10 + 3 unequal charges on the sphere S² with the long-range repulsion −r

13 classical particles lie on the unit sphere in ℝ³: 10 of kind A with charge q = 1 and 3 of kind B with charge q = 6. A pair at chord distance r has the energy qq′ times −r. Enclose the lowest total energy E₀.

Bounds are rounded outwards (lower ones down, upper ones up). Unless stated otherwise, gaps come from the printed bounds.

With t = x·y = 1 − r²/2, two unit charges have f(t) = −(2 − 2t)^(1/2). The zonal polynomials of S² are P₁ = t, P₂ = (3t² − 1)/2, P₃ = (5t³ − 3t)/2, P₄ = (35t⁴ − 30t² + 3)/8, … By the addition theorem, Σ_ij z_i z_j P_k(t_ij) ≥ 0 for any weights z.

First take z = q. Then any h = Σ c_k P_k ≤ f with c₁, c₂, … ≥ 0 gives E₀ ≥ [784c₀ − 118h(1)]/2, as Σq = 28 and Σq² = 118. That is the Delsarte–Yudin problem for M = 392/59 ≈ 6.644 equal particles. If their low multipoles vanished, a particle's partners would have Σ t^j = M⟨t^j⟩ − 1, with the uniform average ⟨t^j⟩, that is −1, 1.2147, −1, 0.3288, … The best h of degree m touches f at the nodes t of their Gauss or Radau rule, with weights w, and proves 59 Σ w f. The table uses the unrounded t and w.
m | t (w) | f(t) | lower bound
1 | −0.177 (5.64) | −1.534 | −511.0
2 | −1 (1.21), 0.046 (4.44) | −2.000, −1.381 | −503.93
3 | −0.852 (1.62), 0.095 (4.02) | −1.924, −1.345 | −503.44

A single h touches f at the same t for all pairs, whatever their charges. Instead give pairs of the kinds a and b their own h_ab = c_ab + Σ G_k[a, b] P_k ≤ f. If the matrices G_k are positive semidefinite, each multipole term T_k = ½ Σ_ij q_i q_j G_k[a_i, a_j] P_k(t_ij) is nonnegative, and E is a constant plus Σ_pairs qq′(f − h_ab) + Σ T_k. A certificate of degree 4, checked in interval arithmetic, is
h_AA = −1.34211 + 0.7866 P₁ + 0.1673 P₂ + 0.0638 P₃ + 0.0252 P₄
h_AB = −1.36123 + 0.7303 P₁ + 0.1044 P₂ + 0.0107 P₃ − 0.004 P₄
h_BB = −1.38601 + 0.6781 P₁ + 0.0652 P₂ + 0.0018 P₃ + 0.0007 P₄
The G_k pass an exact positivity test, with determinants 5.5×10⁻⁵, 8.6×10⁻⁶, 3.5×10⁻⁷, 1.6×10⁻⁶. The constant is qq′c_ab for each pair, less ½q² Σ_k G_k[a, a] for each particle:
E₀ ≥ 45 × (−1.34211) + 180 × (−1.36123) + 108 × (−1.38601) − 5 × 1.0429 − 54 × 0.7458 = −500.59313.

Semidefinite programs give the best certificates. The middle columns are the dual optimum's nearest shell with at least 0.05 partners, as t (partners), and are uncertified.
degree | A around A | A around B | B around B | lower bound | seconds
1 | 0.101 (9) | −0.118 (10) | −0.39 (2) | −509.61 | 0.07
2 | 0.476 (7.29) | 0.091 (7.65) | −0.352 (2) | −502.24 | 0.1
4 | 0.709 (4.99) | 0.155 (6.4) | −0.322 (1.98) | −500.574 | 0.1
5 | 0.764 (4.33) | 0.175 (5.27) | −0.278 (2) | −500.327 | 0.1
6 | 0.794 (3.72) | 0.164 (5.23) | −0.266 (2) | −500.2712 | 0.2
10 | 0.798 (3.55) | 0.19 (4.58) | −0.255 (2) | −500.2417 | 0.3
18 | 0.798 (3.54) | 0.19 (4.58) | −0.255 (2) | −500.2416 | 0.6

The best of 800 numerical descents (point group C3v) has its nearest pairs in these ranges (up to four in a row).
pairs | t (partners) | energy of all such pairs
A around A | 0.82 to 0.77 (3.6), 0.41 to 0.33 (3), 0.17 (0.6), −0.2 to −0.25 (1.8) | −46.40249
A around B | 0.25 to 0.2 (4), −0.33 (2), −0.41 (1), −0.81 (2) | −283.26090
B around B | −0.25 (2) | −170.51046
So −500.2416 ≤ E₀ ≤ −500.1738. Relative to the correlation energy (the 56.17 saved over random positions), the gap is 5.8% with a single h of degree 3, and with matrices 17% at degree 1, 3.7% at 2, 0.71% at 4, 0.27% at 5, 0.17% at 6, 0.12% at 10 and 0.12% at 18.

From unrounded values, the last gap comes from T₄ (29%), T₃ (24%), T₅ (20%), T₆ (9%) and other terms, each no larger (18% in all). In the degree-18 certificate, the top eigenvectors of G₁, G₂, …, times the charges, weight a B 5.55, 3.58, 0.84, −1.17, −1.34 times as much as an A, against the charge ratio 6.